Is there a gap in a qutrit chain with the moves 01 ↔ 02 and 11 ↔ 12?

Each site of an infinite chain has the states |0⟩, |1⟩, |2⟩, and H = Σhᵢ, where hᵢ acts on 2 consecutive sites as 3P₁ + 2P₂ + P₃, with orthogonal projectors on
P₁: |01⟩ − 3|02⟩
P₂: 2|11⟩ + |12⟩
P₃: |21⟩
Bound Δ, the infimum of the positive spectrum over all finite defects and domain walls between zero-energy states.

All bounds are rounded outwards (lower ones down, upper ones up). The percentage width comes from the printed bounds.

The moves conserve the count N(1) + N(2). Up to period 3, the repeating patterns on which no term acts are 0 and 2.

Upper bounds. H maps a finite defect in such patterns only to other shapes and positions of it, and any positive level among these is at least Δ. A search of hundreds of defects for low levels gave these examples:
- …000 1 000… and …000 2 000… form a closed class, which stays in place. On it 10H = [[3,−9], [−9,27]]. Here there is 1 zero mode, and the next level is 3.
- …222 1 000… cannot move. On it H = 1.
- …000 11 000…, …000 21 000…, …000 12 000… and …000 22 000… form a closed class, which stays in place. On it 10H = [[19,−9,8,0], [−9,37,0,0], [8,0,7,−9], [0,0,−9,27]]. Here the lowest level is at most 0.0142508, a root of 250x⁴ − 2250x³ + 6425x² − 5775x + 81.

On 3 sites, h₁+h₂ splits the strings on which it acts into connected classes:
001 002 (and 3 more with this spectrum): [[3,−9], [−9,27]]/10, eigenvalues 0, 3
011 012 021 022: [[19,8,−9,0], [8,7,0,−9], [−9,0,37,0], [0,−9,0,27]]/10, characteristic polynomial 250x⁴ − 2250x³ + 6425x² − 5775x + 81, eigenvalues 0.0143, 1.80, 3.08, 4.11
110 120: [[8,4], [4,2]]/5, eigenvalues 0, 2
111 112 121 122: [[16,4,4,0], [4,10,0,4], [4,0,7,0], [0,4,0,2]]/5, characteristic polynomial 125x⁴ − 875x³ + 1800x² − 1100x + 32, eigenvalues 0.0306, 1.05, 2.07, 3.85
210 (and 1 more with this spectrum): 1
211 212: [[13,4], [4,7]]/5, eigenvalues 1, 3

Lower bounds. Let εₘ be the least nonzero level of m consecutive terms with open ends. Terms more than 1 apart commute, so their products are ≥ 0, and ‖h‖ ≤ 3. Squaring the block and adding its translates, as Knabe did, then gives Δ ≥ (mεₘ − 3)/(m − 1), which no length below makes positive. More flexibly, a semidefinite program makes Σᵢⱼhᵢhⱼ/(m − |i − j|) − γΣhᵢ/m + Y⊗1 − 1⊗Y ≥ 0 on the block, where Y acts on the excited states of m − 1 terms, within each class of strings that they connect. Over all translates Y cancels and only distant products are missing, so H² ≥ γH and Δ ≥ γ.
m | largest matrix | εₘ ≥ | in the class of | unknowns in Y | γ | seconds
2 | 4 | 0.0142 | 011 | 3 | fails (≈ −1.7) | 0.01
3 | 8 | 0.0142 | 0011 | 30 | 0.0142507 | 0.06
4 | 16 | 0.0142 | 00011 | – | not run | 0.02
5 | 32 | 0.0142 | 000011 | – | not run | 0.05
6 | 64 | 0.0142 | 0000011 | – | not run | 0.1
7 | 128 | 0.0142 | 00000011 | – | not run | 0.3
8 | 256 | 0.0142 | 000000011 | – | not run | 0.9

What mattered at m = 3. Each version of that inequality is limited by a worst block state (uncertified), whose products at distance 0, 1, … add up to about the best γ, in units of its energy. With Y = 0 it has 48, 52, ≈0% of its energy on successive terms, whereas Y forces equal shares.
version | % of its energy in the leading parts of h | products by distance | γ
Y = 0 | P₂: 90, P₃: 10 | 1.896, −2.784, ≈0 | none
no products beyond distance 1 | P₂: 64, P₃: 27, P₁: 9 | 1.827, −1.983 | none
full | P₃: 71, P₁: 26, P₂: 3 | 1.5452, −1.5310, ≈0 | 0.0142507

So 0.0142507 ≤ Δ ≤ 0.0142508, a width of under 0.001% of the upper bound.